Two-sided bounds on the π ionization energies of imidazol-2-one

Imidazol-2-one, C₃H₄N₂O, is the planar ring NH–C(O)–NH–CH–CH, numbered 1 to 5 in that order, with O6 on C2. The ring atoms lie on a circle in the yz plane, with z pointing from its centre to C2 and numbers increasing from +z towards +y, and outside bonds are radial. Its bonds, and their symmetric copies, are N1–C2 = 1.39, N3–C4 = 1.39, C4–C5 = 1.36, C2–O6 = 1.22, N–H = 1.01 and C–H = 1.09 Å. Ĥ is the Coulomb Hamiltonian of 8 π electrons (36 more are frozen) in 6 orbitals: π₁² π₂² π₃² π₄² of Hartree–Fock (RHF) in cc-pVDZ, and the 2 virtual π combinations closest to the STO-3G space. Its rounded integrals define a finite-basis problem, not the continuum one. Energies are in eV, with totals counted from E(RHF) = −299.720 Eh. The Fock levels are π₁ −17.18 (26% on C2), π₂ −12.82 (52% on O6), π₃ −12.50 (45% each on N1 and N3), π₄ −8.05 (27% each on C4 and C5), π₅ 8.06 (45% each on C4 and C5) and π₆ 8.68 (59% on C2). Percentages are uncertified weights of orbitals on atoms and, below, of vectors in excitations i → a of the RHF determinant (only the largest are listed).

ψ is the lowest of 57 ¹A₁ states (in C₂v). Bound the vertical ionization energies I₁ ≤ I₂ ≤ …, counted within each symmetry, to ²B₁ and ²A₂ states of C₃H₄N₂O⁺ in the same orbitals, with trial spaces of up to n + 1 holes and n particles (1h, 2h1p, …) and sharp floors under higher levels. Bounds are rounded outwards. Widths are taken from the printed bounds; other table entries, intermediate steps and diagnostics use unrounded values.

As exceptions, the intervals for I + ε and comparisons between bounds come from the printed numbers. In the tables, the Ritz value θ₁ is an upper bound, and so is rounded up.

A converged Temple bound fixes ψ's energy at −1.2131. Counted from there, Ritz values θ_j are upper bounds on I_j. Let W be the Gram matrix of their residuals, with W₁₁ = σ₁². Let β_m be level m + 1, rounded down after an untimed diagonalization and proved by a Cholesky factorization, so that I_(m+1) ≥ β_m. If θ_m < β_m, the eigenvalues of the m×m matrix θ_j δ_jk − W_jk/√((β_m − θ_j)(β_m − θ_k)) are lower bounds on I₁ to I_m (Lehmann; Temple for m = 1).

²B₁ has 108 states, beginning with 91% π₄ hole, 77% π₂ hole, 47% π₁ hole and 45% π₄² → π₆, and β₁ = 11.53, β₂ = 14.83 and β₃ = 16.92. The bare π₄ hole has θ = 8.048 + 1.213, and 37% of its variance is from 2h1p terms; its largest part is 15% π₂² π₄ → π₆². At 3h2p, θ₁ = 7.820, θ₂ = 11.638, W₁₁ = 2.004, W₂₂ = 3.550 and |W₁₂| = 0.8844. Temple gives I₁ ≥ 7.820 − 2.004/(11.53 − 7.820) ≈ 7.27. For m = 2 the diagonal is 7.820 − 2.004/7.010 = 7.53 and 11.638 − 3.550/3.192 = 10.53, and the coupling 0.8844/√(7.010×3.192) = 0.187, so I₁ ≥ 7.52 and I₂ ≥ 10.53.
space | size | ms | θ₁ | σ₁ | I₁ ≥ (m = 1) | I₁ ≥ (m = 2) | I₁ ≥ (m = 3) | I₂ without β₁ | I₃ without β₂
1h | 3 | 0.7 | 9.27 | 5.55 | −4.32 | −33.48 | – | [4.29, 14.04] | ≤ 18.40
2h1p | 19 | 0.6 | 8.64 | 4.89 | 0.36 | 2.34 | −12.44 | [5.74, 12.51] | [7.33, 16.02]
3h2p | 62 | 1 | 7.82 | 1.42 | 7.27 | 7.52 | 7.59 | [10.95, 11.64] | [11.37, 15.06]
4h3p | 97 | 1 | 7.781 | 0.721 | 7.642 | 7.706 | 7.722 | [11.43, 11.55] | [14.39, 14.86]
At 3h2p, m = 3 is 2.4 times as tight as Temple. At 2h1p, m = 3 is 2.5 times looser than Temple.

²A₂ has 102 states, beginning with 87% π₃ hole, 81% π₄² → π₅, 48% π₂ π₄ → π₅ and 41% π₂ π₃ → π₆, and β₁ = 14.34, β₂ = 18.89 and β₃ = 19.60. The bare π₃ hole has θ = 12.501 + 1.213, and 40% of its variance is from 2h1p terms; its largest part is 13% π₃ π₄² → π₅². At 3h2p, Temple gives I₁ ≥ 11.481 − 1.986²/(14.34 − 11.481) ≈ 10.10.
space | size | ms | θ₁ | σ₁ | I₁ ≥ (m = 1) | I₁ ≥ (m = 2) | I₁ ≥ (m = 3)
1h | 1 | 0.4 | 13.72 | 6.70 | −57.94 | – | –
2h1p | 17 | 0.6 | 12.64 | 5.47 | −4.95 | 7.00 | –
3h2p | 58 | 0.9 | 11.49 | 1.99 | 10.10 | 10.89 | −10.30
4h3p | 93 | 1 | 11.41 | 1.20 | 10.91 | 11.21 | 11.22
At 2h1p, m = 2 is 3.1 times as tight as Temple. At 3h2p, m = 3 is 16 times looser than Temple.

The best bounds, including those from β, compare with Koopmans' theorem (ε is the Fock level, as rounded) as follows, for the distinct tabulated levels enclosed to within 2 eV:
state | largest part | I | width/I | Koopmans' −ε | I + ε
1 ²B₁ | 91% π₄ hole | [7.722, 7.781] | 0.76% | 8.05 | [−0.328, −0.269]
1 ²A₂ | 87% π₃ hole | [11.22, 11.41] | 1.7% | 12.50 | [−1.28, −1.09]
2 ²B₁ | 77% π₂ hole | [11.53, 11.55] | 0.17% | 12.82 | [−1.29, −1.27]
3 ²B₁ | 47% π₁ hole | [14.83, 14.86] | 0.20% | – | –